The best order of 5 unequal screened charges in a linear harmonic trap

5 classical particles move on the x axis: 2 of kind A (charge q = 1, trap energy 0.5x²), 2 of kind B (charge q = 3, trap energy 0.5x²) and 1 of kind C (charge q = 3, trap energy 1.5x²). A pair at distance r adds qq′ exp(−r)/r. Find the order in the ground state, and enclose its energy E₀.

Bounds, including the cost of other orders, are rounded outwards (lower ones down, upper ones up), and the closest rival's energy down and its slack up. Percentages come from the printed bounds.

Clusters first. Write each trap energy as kx²/2. The k total 7, so Lagrange's identity bounds the trap energy below by Σ_pairs kk′r²/14, and each pair can be minimized alone.
pair | number | energy | best r | minimum
AA | 1 | (1/14)r² + exp(−r)/r | 1.557 | 0.3085
AB | 4 | (1/14)r² + 3 exp(−r)/r | 2.03 | 0.4884
AC | 2 | (3/14)r² + 3 exp(−r)/r | 1.557 | 0.9256
BB | 1 | (1/14)r² + 9 exp(−r)/r | 2.577 | 0.7398
BC | 2 | (3/14)r² + 9 exp(−r)/r | 2.03 | 1.4653
So E₀ ≥ 7.78. The sum of a triple's three such pair energies has the minimum (certified as below) AAB 1.538 (×2), ACA 2.477 (×1), BAB 1.966 (×2), ACB 3.234 (×4), BCB 4.033 (×1). Each pair lies in 3 triples, and dividing the total by 3 gives E₀ ≥ 8.81. The 5 clusters of 4, divided by 3, give 9.86.

In a fixed order each pair energy is convex in x′ − x, so it lies above its tangent at trial positions, a constant force qq′ e⁻ʳ(1 + r)/r². The particles then decouple. With G the net force on one from the others, minimizing kx²/2 − Gx gives E ≥ E_trial − Σ (kx − G)²/(2k) for that whole order. Take BACAB at −2.2, −1, 0, 1, 2.2. For each later particle, a row gives the distance, the pair energy and the force on that particle.
B₁ | 1.2, 0.75299, 1.38 | 2.2, 0.45329, 0.659 | 3.2, 0.03821, 0.05 | 4.4, 0.02511, 0.031
A₂ | 1, 1.10364, 2.207 | 2, 0.06767, 0.102 | 3.2, 0.03821, 0.05
C₃ | 1, 1.10364, 2.207 | 2.2, 0.45329, 0.659
A₄ | 1.2, 0.75299, 1.38
particle | G | kx | slack
B₁ | −2.12 | −2.2 | 0.0032
A₂ | −0.979 | −1 | 0.00022
C₃ | 0 | 0 | 0
A₄ | 0.979 | 1 | 0.00022
B₅ | 2.12 | 2.2 | 0.0032
The rows' pair energies sum to 1.2696 + 1.20952 + 1.55693 + 0.75299, and the trap adds 5.84000. The minimum for BACAB is therefore in [10.6222, 10.6291].

trial for BACAB | lower | upper | gap/E₀
equal spacing 1.1 from −2.2, matched to the equilibrium | 9.6 | 10.8 | 11%
equilibrium rounded to 0.1 | 10.6222 | 10.6291 | 0.065%
equilibrium rounded to 0.01 | 10.62697 | 10.62736 | 0.0037%
equilibrium rounded to 0.001 | 10.6273057 | 10.6273142 | 8.0×10⁻⁵%
Measured from the final upper bound, the cluster bounds leave 27%, 17% and 7.2%.

The closest rival, BAACB, taken at −2.23, −1.07, −0.4, 0.53, 2.12, has the unbalanced forces −0.0003, 0.01, −0.065, 0.067, −0.022, so it can't go below its energy less its slack, 10.818 − 0.004 = 10.814. Certifying all 16 orders (up to reflection) at their equilibria, in interval arithmetic, took 0.01 s.
rank | order | spacings | E, at least
1 | BACAB | 1.19, 0.99, 0.99, 1.19 | 10.6273131
2 | BAACB | 1.16, 0.67, 0.94, 1.58 | 10.817
3 | ABCAB | 1.02, 1.34, 0.98, 1.18 | 12.04
4 | ABACB | 1.01, 0.98, 0.93, 1.58 | 12.20
5 | AACBB | 0.77, 0.97, 1.32, 1.48 | 12.31
6 | ACABB | 1.12, 0.93, 0.97, 1.47 | 12.45
7 | AABCB | 0.73, 0.91, 1.25, 1.57 | 12.95
8 | BBAAC | 1.46, 0.95, 0.62, 0.93 | 12.99
9 | ACBAB | 1.11, 1.24, 0.92, 1.15 | 13.02
10 | ABCBA | 1.01, 1.33, 1.33, 1.01 | 13.51
11 | BABAC | 1.14, 0.91, 0.90, 0.93 | 13.51
12 | BAABC | 1.13, 0.64, 0.88, 1.23 | 13.67
13 | ABBCA | 0.97, 1.27, 1.23, 1.10 | 14.67
14 | ABBAC | 0.97, 1.26, 0.89, 0.92 | 15.18
15 | ABABC | 0.98, 0.95, 0.89, 1.22 | 15.21
16 | AABBC | 0.71, 0.87, 1.20, 1.20 | 16.14
The first equilibrium's energy is at most 10.6273132. So 10.6273131 ≤ E₀ ≤ 10.6273132, and the ground state is BACAB. Any inequivalent order costs at least 0.18 more, about 1.7% of E₀.